A moment bootstrap for the periodic Anderson model on the honeycomb lattice at n = 2

Spin-½ electrons move on an infinite two-dimensional lattice with sites A and B in each cell. Each site i also has a second orbital, labelled i′. Each cell's bonds, with the far end's cell offset in brackets, are A–B, B–A(1,0), B–A(0,1). Each site has three bonds.

  H = −Σ_bonds t T_ij + Σ_sites [U₂ d_i′ − v T_ii′],

with T_ij = Σ_σ (c†_iσ c_jσ + h.c.), n_i = n_i↑ + n_i↓ and d_i = n_i↑ n_i↓. Here t = 1, U₂ = 8 and v = 1.5. There are n = 2 electrons per site, or 4 per cell, and e is the ground-state energy per site. Which families of operators raise the lower bound on e most?

Bounds on e are rounded outwards (lower ones down, upper ones up). Gaps and percentages come from the rounded bounds.

For any operators O_a, the matrix ⟨O_a† O_b⟩ is positive semidefinite. The expectation values (moments) of a ground state averaged over the symmetries of H obey this. So the least energy of all symmetric moments that do, and that have the given density, is a lower bound, which a sum of squares certifies. Sites are named by position, so B10 is site B of cell (1,0). The equations of motion
  [c↑(A11), H] = −[c↑(B01) + c↑(B10) + c↑(B11)] − 1.5 c↑(A11′),
  [c↑(A00′), H] = −1.5 c↑(A00) + 8 n↓(A00′) c↑(A00′)
suggest which O to try.

Positive density matrices on single bonds, kept throughout, give e ≥ −3.61151. At that optimum the amplitudes g = ⟨c†_i↑ c_j↑⟩ around the unprimed orbital of a site, with j = i′ included, have Σg² = 3 × 0.3913² + 0.2352² ≈ 0.515, above Pauli's limit ⟨n↑⟩(1 − ⟨n↑⟩) = 0.574 × 0.426 ≈ 0.245. Operators are taken from windows: those of radius 0 and 1, counted in bonds, around the sites A00 B00 hold 2 and 6 sites. Taking as O every c_i and c†_i in the largest window gives −3.06932. That optimum has Σg² = 3 × 0.1776² + 0.3503² ≈ 0.217. The orbital is empty, spin up, spin down or doubly occupied with probabilities 0.046, 0.326, 0.326 and 0.302, for which Cauchy–Schwarz allows 0.326(√0.046 + √0.302)² ≈ 0.190, so no state has these moments. Adding all on-site c†cc gives −2.78396.

Upper bounds come from trial states. Uncorrelated sites, filled at random so as to minimize just the on-site terms, have energy about −2.34983. A Hartree–Fock state (local spins up to 0.29 per orbital, hardly any net spin) gives e ≤ −2.51309. Separate strips holding 13/15 of the bonds, in matrix-product states of bond dimension 120, give e ≤ −2.69673. A gap is the distance from a lower bound to −2.69673, relative to the energy −2.34983 + 2.69673 = 0.34690 gained over the uncorrelated sites.

Each round now tries every remaining family and keeps the best. One-site operators fill the window of radius 1, and the others that of radius 0, which has 1 bond. Here a pair i, j is a bond; ñ_i = n_i − 1; b_iσ = (2n_i,−σ − 1)c_iσ; S is the spin. Adjoints and all spin components are included, and an index may be primed. A ground state also has ⟨[H, O]⟩ = 0, which is tried for number-conserving O of low degree whose equation needs no new moments. Each entry is the rise of the rounded lower bound, in percent of the distance 0.08723 from −2.78396 to the upper bound, and 0 stands for anything under 0.05.
family | new moments at first | round 1 | round 2 | round 3 | round 4 | round 5
{n_i, n_i², S_i S_i′, c†_i c_i′, S_i, c†_i c_j} | 144 | 0 | 0 | 0.1 | 0 | 0
{c_i c_i, c_i c_j} | 37 | 0 | 0 | 0 | 0 | 0
ñ_i c_j | 78 | 0.3 | 0.5 | 0.6 | 0.4 | kept
S_i c_j | 94 | 1.6 | kept | kept | kept | kept
c†_i c_j c_j | 78 | 0.3 | 0.6 | 0.6 | 0.3 | 0.5
S_i S_j | 0 | 0 | 0 | 0 | 0 | 0
ñ_i ñ_j | 0 | 0 | 0 | 0 | 0 | 0
{c†_i b_j, b†_i b_j} | 0 | 0 | 0 | 0 | 0 | 0
S_i b_j | 94 | 1.5 | 0.8 | 0.8 | kept | kept
⟨[H, O]⟩ = 0 | 0 | 1.2 | 1.0 | kept | kept | kept

In the ladder each row adds to those above it. The last columns are some uncertified means at one optimum. Sums and limits use their unrounded values.
added | moments | largest matrix | seconds for this solve alone | lower bound | gap | d_i′ | T_ii′ | T_ij | Σg² | its Cauchy–Schwarz limit
bonds only | 512 | 36 | 0.5 | −3.61151 | 264% | 0.018 | 0.941 | 1.565 | 0.515 | 0.244
c_i | 521 | 36 | 0.8 | −3.06932 | 107% | 0.012 | 1.401 | 0.711 | 0.217 | 0.190
on-site c†cc | 686 | 60 | 1 | −2.78396 | 25% | 0.022 | 1.388 | 0.587 | 0.185 | 0.220
S_i c_j | 780 | 68 | 2 | −2.78257 | 25% | 0.022 | 1.390 | 0.585 | 0.185 | 0.220
⟨[H, O]⟩ = 0 | 780 | 68 | 2 | −2.78173 | 25% | 0.023 | 1.393 | 0.582 | 0.185 | 0.219
S_i b_j | 866 | 76 | 2 | −2.78106 | 24% | 0.023 | 1.393 | 0.581 | 0.185 | 0.219
ñ_i c_j | 944 | 84 | 3 | −2.78071 | 24% | 0.023 | 1.393 | 0.581 | 0.185 | 0.219
c†_i c_j c_j | 1022 | 92 | 2 | −2.78029 | 24% | 0.023 | 1.393 | 0.581 | 0.185 | 0.220
all the others at once | 1349 | 92 | 5 | −2.78020 | 24% | 0.023 | 1.393 | 0.581 | 0.185 | 0.220
A spin with three neighbours has Σ_j S_i·S_j ≥ −1.25. In the row 'bonds only', the unprimed orbital of a site holds a spin with probability 0.511, which allows −0.639, yet the sum is −0.722. The later rows respect this to 0.01 on that orbital.

From the bound −2.78029 after round 5, leaving out c_i costs 0.36240; on-site c†cc costs 0.13695; ⟨[H, O]⟩ = 0 costs 0.00105; S_i c_j costs 0.00084; ñ_i c_j costs 0.00049; c†_i c_j c_j costs 0.00042; S_i b_j costs 0.00033.

The gap 0.08347 of the best bound splits among the terms of H by the difference of their uncertified means:
term | coefficient per site | mean in the bound | in the best trial state | part of the gap
d_i′ | 8 | 0.0226 | 0.0234 | 0.006
T_ii′ | −1.5 | 1.393 | 1.483 | −0.135
T_ij | −1.5 | 0.581 | 0.440 | 0.212

Result: −2.78020 ≤ e ≤ −2.69673, a gap of 24%. The best mean-field energy found, −2.51309, is too high by 0.18364 to 0.26711.